Weighted clusters for the transverse-field Ising antiferromagnet on the triangle-decorated tungsten carbide net, J = (1, 1), h = 0.8

Spins 1/2 with Pauli matrices X, Y, Z sit on the infinite tungsten carbide net with an extra site joined to both ends of every bond. Its 3D cell has eight sites (A1, A2, B1 to B6), and A2(−1,0,0) is A2 shifted by (−1,0,0) cells. Each cell's 18 bonds form two symmetry classes:
class 1, J₁ = 1: A1–A2, A1–A2(−1,0,0), A1–A2(0,1,0), A1–A2(0,0,1), A1–A2(−1,0,1), A1–A2(0,1,1) (original bonds, making a connected net)
class 2, J₂ = 1: A1–B1, A1–B2, A1–B3, A1–B4, A1–B5(0,1,1), A1–B6(−1,0,0), A2–B1, A2–B2(0,0,−1), A2–B3(1,0,−1), A2–B4(0,−1,0), A2–B5, A2–B6 (making a connected net)
H = Σ J ZᵢZⱼ − h Σ Xᵢ counts each bond once, with h = 0.8. Bound the ground-state energy per site, e.

Bounds are rounded outwards (lower ones down, upper ones up). Gaps and percentages come from the printed numbers.

Let z₁, z₂ be the means of ⟨ZZ⟩ over each class and x(A), x(B) those of ⟨X⟩ over each letter's sites. Then e = 0.75 z₁ + 1.5 z₂ − 0.2 x(A) − 0.6 x(B). A site's X term anticommutes with its half of its bonds, of norm 6 at an A site and 1 at a B site. Their squares add, so e ≥ −(1/4)√(0.8² + 6²) − (3/4)√(0.8² + 1²) ≥ −2.4738.

Any state bounds e from above. These repeat a unit along the given cell vectors, perhaps with commuting or disjoint gates on top, so that interval arithmetic can evaluate them on the infinite lattice.
optimized unit | repeated by | e ≤
eight unentangled spins | (1,0,0) (0,1,0) (0,0,1) | −1.3633
eight spins with 18 commuting gates exp(−iθSᶻSᶻ), one a bond, in local axes | (1,0,0) (0,1,0) (0,0,1) | −1.3656
one 16-site cluster | (1,2,0) (1,0,0) (0,0,1) | −1.3651
one 16-site cluster joined by three 4-site gates | (1,1,−1) (1,0,0) (0,1,1) | −1.3663

For Anderson's cluster bound, spread one cell's total couplings, 6 for z₁, 12 for z₂, −1.6 for x(A) and −4.8 for x(B), over the matching terms in a cluster, to make an operator W. Averaged over its symmetry copies, ⟨W⟩ = 8e in the ground state, so e ≥ λ/8 for its lowest eigenvalue λ. The weights can be tuned, and other terms added with weights that cancel over equivalent places, since neither changes that average. These are six of 50 clusters tried with tuned weights, each the best trade-off of bound and simplicity in its size range, except IV, picked as a weaker contrast:
I, A1 with four of its twelve neighbours: A1, B1, A2, B2, A2(0,0,1)
II, a class-2 bond with five of its eleven neighbours: A1, B1, A2, B4, B6(−1,0,0), A2(−1,0,0), A2(0,1,0)
III, a class-1 square with five of its 35 neighbours: A1, A2, A1(1,0,0), A2(0,0,1), A1(0,−1,0), B1, B2, B6, B3(1,0,0)
IV, B1 with its two neighbours and six further sites: B1, A1, A2, A1(0,0,−1), A2(0,0,1), A1(1,0,0), A1(0,−1,0), A2(−1,0,0), A2(0,1,0)
V, a class-1 square with seven of its 35 neighbours: A1, A2, A1(1,0,0), A2(0,0,1), A1(0,−1,0), B4(0,−1,0), B5(0,0,1), B1, B2, B6, B3(1,0,0)
VI, A1 with its twelve neighbours: A1, B1, B2, B3, B4, B6(−1,0,0), B5(0,1,1), A2, A2(−1,0,0), A2(0,1,0), A2(0,0,1), A2(−1,0,1), A2(0,1,1)

The table has certified lower bounds on e, with the number of free weights in brackets. The gap is from a row's best bound to the best trial state's energy, relative to that energy's magnitude, 1.3663.
cluster | sites | bonds by class | equal weights | tuned weights | added pair terms | added three-site terms | gap | seconds
I | 5 | 2+4 | −1.3902 | −1.3835 (2) | −1.3829 (4) | −1.3829 (6) | 1.2% | <0.1
II | 7 | 3+6 | −1.3883 | −1.3764 (2) | −1.3753 (4) | −1.3753 (6) | 0.66% | 0.2
III | 9 | 6+8 | −1.4293 | −1.3753 (4) | −1.3744 (14) | −1.3741 (58) | 0.57% | 1
IV | 9 | 11+2 | −1.9764 | −1.3823 (5) | −1.3767 (14) | −1.3763 (46) | 0.73% | 3
V | 11 | 6+12 | −1.3748 | −1.3732 (2) | −1.3730 (4) | −1.3730 (6) | 0.49% | 0.9
VI | 13 | 6+12 | −1.3922 | −1.3716 (2) | −1.3689 (4) | not run | 0.19% | 7
On VI, tuned weights close 80% of the gap from −1.3922 and added pair terms 10%.

Number the sites of II from 1 to 7. Each row's terms share its weight evenly.
for | terms | equal weight | mean in a ground state of that W | tuned weight
z₁ | 1–3, 1–6, 1–7 | 6 | −0.847 | 6
z₂ | 1–2, 1–4, 1–5 | 6 | −0.084 | 6.1
z₂ | 2–3, 4–7, 5–6 | 6 | −0.043 | 5.9
x(A) | 1 | −0.4 | 0.185 | −1
x(A) | 3, 6, 7 | −1.2 | 0.460 | −0.6
x(B) | 2, 4, 5 | −4.8 | 0.965 | −4.8
Equal weights let z₂ be −0.084 on 1–2 but −0.043 on the equivalent 2–3. Tuning gives these two terms the weights 2.03 and 1.97, and both means become −0.038 in a mixture of the tuned W's lowest states. With these rounded weights, interval Cholesky factorization proves W ≥ −11.0124, so e ≥ −1.3766. The table's −1.3764 comes from a separate certificate, with the weights tuned to seven decimals.

That optimum still tells apart operators that the lattice makes equivalent. Added terms equalize the set below, the best of up to four tried, using one of the two further free weights.
added terms | mean beforehand | weight
Y₁Y₂, Y₁Y₄, Y₁Y₅ | 0.101 | −0.35
Y₂Y₃, Y₅Y₆, Y₄Y₇ | 0.154 | 0.35
The six earlier weights are now 6, 6.02, 5.98, −0.87, −0.73, −4.8. With this rounding, W ≥ −11.0019, so e ≥ −1.3753, a gain of 0.0013.

The best lower bound is the table's entry for VI with added pair terms, whose certificate isn't printed. So −1.3689 ≤ e ≤ −1.3663, which is 0.0030 to 0.0056 below the unentangled state's −1.3633.
uncertified mean | optimum of cluster VI | best trial state | difference × coefficient in e
z₁ | −0.9502 | −0.9651 | −0.0112
z₂ | −0.0139 | −0.0072 | 0.0101
x(A) | 0.1898 | 0.1644 | 0.0051
x(B) | 0.9956 | 0.9982 | −0.0016
The last column adds up to 0.0024, which differs from cluster VI's gap of 0.0026 owing to rounding.

Retuning cluster V, without added terms, at other values of h gives these bounds, beside its uncertified means:
h | e ≥ | z₁ | z₂ | x(A) | x(B)
0.2 | −0.9026 | −0.97 | −0.01 | 0.10 | 0.99
0.4 | −1.0574 | −0.96 | −0.02 | 0.15 | 0.99
0.6 | −1.2142 | −0.94 | −0.02 | 0.20 | 0.99
1 | −1.5344 | −0.89 | −0.04 | 0.29 | 0.99
1.2 | −1.6978 | −0.86 | −0.04 | 0.34 | 0.98
1.6 | −2.0319 | −0.78 | −0.06 | 0.45 | 0.98
Used as a trial state at another h, the original ground state has energy e + (−0.25 x(A) − 0.75 x(B))(h − 0.8), which can't be below that row's bound. Since e ≤ −1.3663, h = 1.2 gives 0.25 x(A) + 0.75 x(B) ≤ (−1.6978 + 1.3663)/(−0.4) ≤ 0.829 and h = 0.2 gives 0.25 x(A) + 0.75 x(B) ≥ (−0.9026 + 1.3663)/0.6 ≥ 0.772.